Bose–Hubbard model on the dimerized chain at filling 1/2

Each site of the infinite dimerized chain (odd and even bonds alternate) holds any number of bosons, n = b†b. A site has 1 odd bond and 1 even bond.
H = −Σ_odd K_ij − 3 Σ_even K_ij + Σ u_i, with K_ij = b_i†b_j + h.c. and u = 5n(n − 1).
Bound e, the lowest energy per site at mean density ⟨n⟩ = 1/2.

Bounds and percentage ranges are rounded outwards (lower ends down, upper ends up). Gaps and other percentages come from the printed numbers.

Anderson's bound writes H as a sum of overlapping cluster Hamiltonians h, each at least its lowest level. A chemical potential handles the density: replacing u by v = u + 0.5n shifts e by 0.25. Each h conserves N = Σ n, so small N can be diagonalized (levels at or near the minimum are rounded down, to certified floors). For the tail of large N, h is bounded by a sum of one-site floors, since ±K_ij ≤ n_i + n_j.
An odd bond has h = −K₁₂ + ¼(v₁ + v₂). On |1, 1⟩, |2, 0⟩ (symmetrized) it is [1/4, −2; −2, 11/4]. For N = 0…2 the lowest levels are 0, −0.8751, −0.858. For whole n the floor is 1.25n² − 2.125n ≥ 2n − 3.25 on each end, so h ≥ 2N − 6.5, which is at least −0.5 from N = 3 on.
An even bond has 3 times the h of an odd bond.
So e ≥ −0.25 + 1/2 × (−0.8751) + 1/2 × (−2.6253) ≥ −2.001.

For the star of bonds around a site, let h be 0.54u + 1.07n at the centre, plus 0.19u + 0.16n − 0.5K for its odd neighbour, plus 0.27u + 0.88n − 1.5K for its even neighbour. For N = 0…3 the lowest levels are 0, −0.676, −0.6769, 0.054. For whole n the floor is 2.7n² − 3.63n ≥ 2n − 2.93 on the centre, 0.95n² − 1.29n ≥ 2n − 2.78 on one tip and 1.35n² − 1.97n ≥ 2n − 2.62 on one tip, so h ≥ 2N − 8.33, which is at least −0.33 from N = 4 on. The stars add up to H with u replaced by u + 2.11n, so e ≥ −1.055 − 0.6769 ≥ −1.732.

Trial states bound e from above. The best Gutzwiller product of one-site states that was found has probabilities P(0), P(1), … ≈ 0.529, 0.443, 0.028, <0.001, … with |⟨b⟩| = 0.65. From its unrounded amplitudes, on-site energy 0.293 and hopping −1.676 give e ≤ −1.383. Products of clusters of 2 sites, holding all the even bonds, give −1.567. Matrix-product states of bond dimension 2, 4, 8 and 12 give −1.610, −1.647, −1.649 and −1.649.

In the table, a cluster's bonds first have equal weights within a class, each with its share of its ends. Then each u, n and bond gets its own weight. The chemical potential is optimized for every entry. Sectors up to the listed N are certified one by one, on symmetric states, which hold the lowest level by Perron–Frobenius. An asterisk means that the tail's floor is reached, so a higher N could do better. Gaps from the reweighted bounds to −1.649 are relative to T = 1.74, the size of the hopping energy in the matrix-product state.
clusters | sites | N ≤ | states in the largest sector | e ≥ (equal) | e ≥ (reweighted) | gap | seconds
bonds | 2, 2 | 24 | 13 | −2.001 | −2.001 | 20% | 0.2
stars | 3 | 5 | 21 | −1.738 | −1.732 | 4.8% | 0.1
4 consecutive sites | 4, 4 | 6 | 44 | −1.752 | −1.724 | 4.3% | 0.2
5 consecutive sites | 5 | 8 | 495 | −1.698 | −1.680 | 1.8% | 0.6
6 consecutive sites | 6, 6 | 9 | 1001 | −1.705 | −1.677 | 1.6% | 1
7 consecutive sites | 7 | 12 | 18564 | −1.683 | −1.664 | 0.86% | 9
8 consecutive sites | 8, 8 | 14 | 58200 | −1.686 | −1.663* | 0.80% | 35

For the 8 consecutive sites, leaving the weights of n, of u or of the bonds unoptimized gives −1.672, −1.675 or −1.680. With all weights free, also making equivalent sites agree on every P(n) up to n = 4 adds nothing visible. Thus −1.663 ≤ e ≤ −1.649, and the Gutzwiller bound is too high by 15% to 17% of T.

With the hopping scaled by s, using reweighted 6 consecutive sites:
s | e ≥ | Gutzwiller e ≤ | its largest |⟨b⟩|
1/4 | −0.396 | −0.275 | 0.55
1/2 | −0.809 | −0.604 | 0.59
3/4 | −1.237 | −0.977 | 0.63
5/4 | −2.128 | −1.812 | 0.66
3/2 | −2.587 | −2.256 | 0.67
2 | −3.525 | −3.175 | 0.68
As e is concave in s, the true hopping energy at s = 1 is at least (−3.525 + 1.649)/1 = −1.876 and at most (−1.649 + 0.809)/0.5 = −1.68.